A sum of squares for two coupled anharmonic coordinates

(a) A particle in two dimensions has H = −∇² + V with V = x⁴/4 + x²y²/2 + 2y⁴ + xy² − x²/2 (ħ²/2m = 1). E₀ is its lowest energy. Enclose E₀ between a sum of squares and a Gaussian.
(b) As in (a), with V = x⁴/2 + x²y²/2 + 2y⁴ + xy² − x²/2.
(c) As in (a), with V = 4x⁴ + x²y²/2 + 2y⁴ + xy² − x²/2.

Bounds are rounded outwards (lower ones down, upper ones up). Gaps and percentages come from the rounded numbers as printed.

(a) For any real vector field W, H = ΣAᵢ†Aᵢ + U with Aᵢ = ∂ᵢ + Wᵢ and U = V + div W − |W|². So E₀ ≥ min U.

W = (x/2, y/2) has div W = 1 and |W|² = x²/4 + y²/4, so
  U = x⁴/4 + x²y²/2 + 2y⁴ + xy² − 3x²/4 − y²/4 + 1
    = (1/4)(x² − 3/2)² + 2(y² − 3/16)² + (1/2)(xy + y)² + 47/128
and E₀ ≥ 47/128 > 0.36.

W = (x/2, y) has div W = 3/2 and |W|² = x²/4 + y², so
  U = x⁴/4 + x²y²/2 + 2y⁴ + xy² − 3x²/4 − y² + 3/2
    = (1/4)(x² + 2y²/3 − 11/6)² + (17/9)(y² + 3x/17 − 5/34)² + (1/6)(xy + y)² + (11/102)(x + 5/11)² + 105/176
and E₀ ≥ 105/176 > 0.59.

W = (x/2 + 1/4, 5y/4) has div W = 7/4 and |W|² = x²/4 + 25y²/16 + x/4 + 1/16, so
  U = x⁴/4 + x²y²/2 + 2y⁴ + xy² − 3x²/4 − 25y²/16 − x/4 + 27/16
    = (1/4)(x² + 3y²/4 − 7/4)² + (119/64)(y² + 24x/119 − 37/119)² + (1/8)(xy + y)² + (47/952)(x − 8/47)² + y²/8 + 557/752
and E₀ ≥ 557/752 > 0.74.

W = (y² + x/2, 5y/4) has div W = 7/4 and |W|² = y⁴ + xy² + x²/4 + 25y²/16, so
  U = x⁴/4 + x²y²/2 + y⁴ − 3x²/4 − 25y²/16 + 7/4
    = (1/4)(x² + y² − 3/2)² + (3/4)(y² − 13/24)² + 743/768
and E₀ ≥ 743/768 > 0.96.

Upper bound. Let ψ² be Gaussian with variances (α, β) and mean (x₀, 0), so that its kinetic energy is 1/(4α) + 1/(4β). Here ⟨V⟩ = x₀⁴/4 + 3x₀²α/2 + 3α²/4 + x₀²β/2 + αβ/2 + 6β² + x₀β − x₀²/2 − α/2. With α = 1/2, β = 1/4 and x₀ = −1/4, E₀ ≤ (1/2 + 1) + (241/1024 + 9/128 + 3/8 − 1/16 − 9/32) = 1881/1024 < 1.84.

So 0.96 ≤ E₀ ≤ 1.84, a gap of 44% of the zero-point energy (2.01). Numerically (uncertified) E₀ ≈ 1.731. On the same scale the lower bounds 0.36, 0.59, 0.74 and 0.96 miss it by 68%, 57%, 49% and 38%, and the upper by 5.4%.

(b) W = (2x/3, 2y/3) has div W = 4/3 and |W|² = 4x²/9 + 4y²/9, so
  U = x⁴/2 + x²y²/2 + 2y⁴ + xy² − 17x²/18 − 4y²/9 + 4/3
    = (1/2)(x² + y²/6 − 10/9)² + (143/72)(y² + 18x/143 − 64/429)² + (1/3)(xy + 3y/4)² + (58/429)(x + 8/29)² + 7y²/48 + 518/783
and E₀ ≥ 518/783 > 0.66.

W = (x/2, y) has div W = 3/2 and |W|² = x²/4 + y², so
  U = x⁴/2 + x²y²/2 + 2y⁴ + xy² − 3x²/4 − y² + 3/2
    = (1/2)(x² + y²/4 − 1)² + (63/32)(y² + 8x/63 − 16/63)² + (1/4)(xy + y)² + (55/252)(x + 16/55)² + 47/55
and E₀ ≥ 47/55 > 0.85.

W = (2x/3 + 1/6, 4y/3) has div W = 2 and |W|² = 4x²/9 + 16y²/9 + 2x/9 + 1/36, so
  U = x⁴/2 + x²y²/2 + 2y⁴ + xy² − 17x²/18 − 16y²/9 − 2x/9 + 71/36
    = (1/2)(x² + y²/2 − 43/36)² + (15/8)(y² + 4x/15 − 17/54)² + (7/60)(x + 25/63)² + 598/567
and E₀ ≥ 598/567 > 1.05.

W = (3y²/5 + 4x/5, 7y/5) has div W = 11/5 and |W|² = 9y⁴/25 + 24xy²/25 + 16x²/25 + 49y²/25, so
  U = x⁴/2 + x²y²/2 + 41y⁴/25 + xy²/25 − 57x²/50 − 49y²/25 + 11/5
    = (1/2)(x² + 12y²/25 − 23/20)² + (953/625)(y² + 25x/1906 − 440/953)² + x²y²/50 + (232/23825)(x + 55/58)² + 5591/4640
and E₀ ≥ 5591/4640 > 1.20.

Upper bound. Here ⟨V⟩ = x₀⁴/2 + 3x₀²α + 3α²/2 + x₀²β/2 + αβ/2 + 6β² + x₀β − x₀²/2 − α/2. With α = 1/2, β = 1/4 and x₀ = 0, E₀ ≤ (1/2 + 1) + (3/8 + 1/16 + 3/8 − 1/4) = 33/16 < 2.07.

So 1.20 ≤ E₀ ≤ 2.07, a gap of 41% of the zero-point energy (2.13). Numerically (uncertified) E₀ ≈ 1.977. On the same scale the lower bounds 0.66, 0.85, 1.05 and 1.20 miss it by 62%, 53%, 44% and 36%, and the upper by 4.4%.

(c) W = (4x/3, 4y/3) has div W = 8/3 and |W|² = 16x²/9 + 16y²/9, so
  U = 4x⁴ + x²y²/2 + 2y⁴ + xy² − 41x²/18 − 16y²/9 + 8/3
    = 4(x² − 25/72)² + 2(y² + x/4 − 4/9)² + x²y²/2 + (3/8)(x + 16/27)² + 6445/3888
and E₀ ≥ 6445/3888 > 1.65.

W = (4x/3 + 1/6, 4y/3) has div W = 8/3 and |W|² = 16x²/9 + 16y²/9 + 4x/9 + 1/36, so
  U = 4x⁴ + x²y²/2 + 2y⁴ + xy² − 41x²/18 − 16y²/9 − 4x/9 + 95/36
    = 4(x² + y²/16 − 91/288)² + (127/64)(y² + 32x/127 − 311/762)² + (63/508)(x − 83/567)² + 9728/5103
and E₀ ≥ 9728/5103 > 1.90.

Upper bound. Here ⟨V⟩ = 4x₀⁴ + 24x₀²α + 12α² + x₀²β/2 + αβ/2 + 6β² + x₀β − x₀²/2 − α/2. With α = 1/4, β = 1/4 and x₀ = 0, E₀ ≤ (1 + 1) + (3/4 + 1/32 + 3/8 − 1/8) = 97/32 < 3.04.

So 1.90 ≤ E₀ ≤ 3.04, a gap of 39% of the zero-point energy (2.95). Numerically (uncertified) E₀ ≈ 2.930. On the same scale the lower bounds 1.65 and 1.90 miss it by 43% and 35%, and the upper by 3.7%.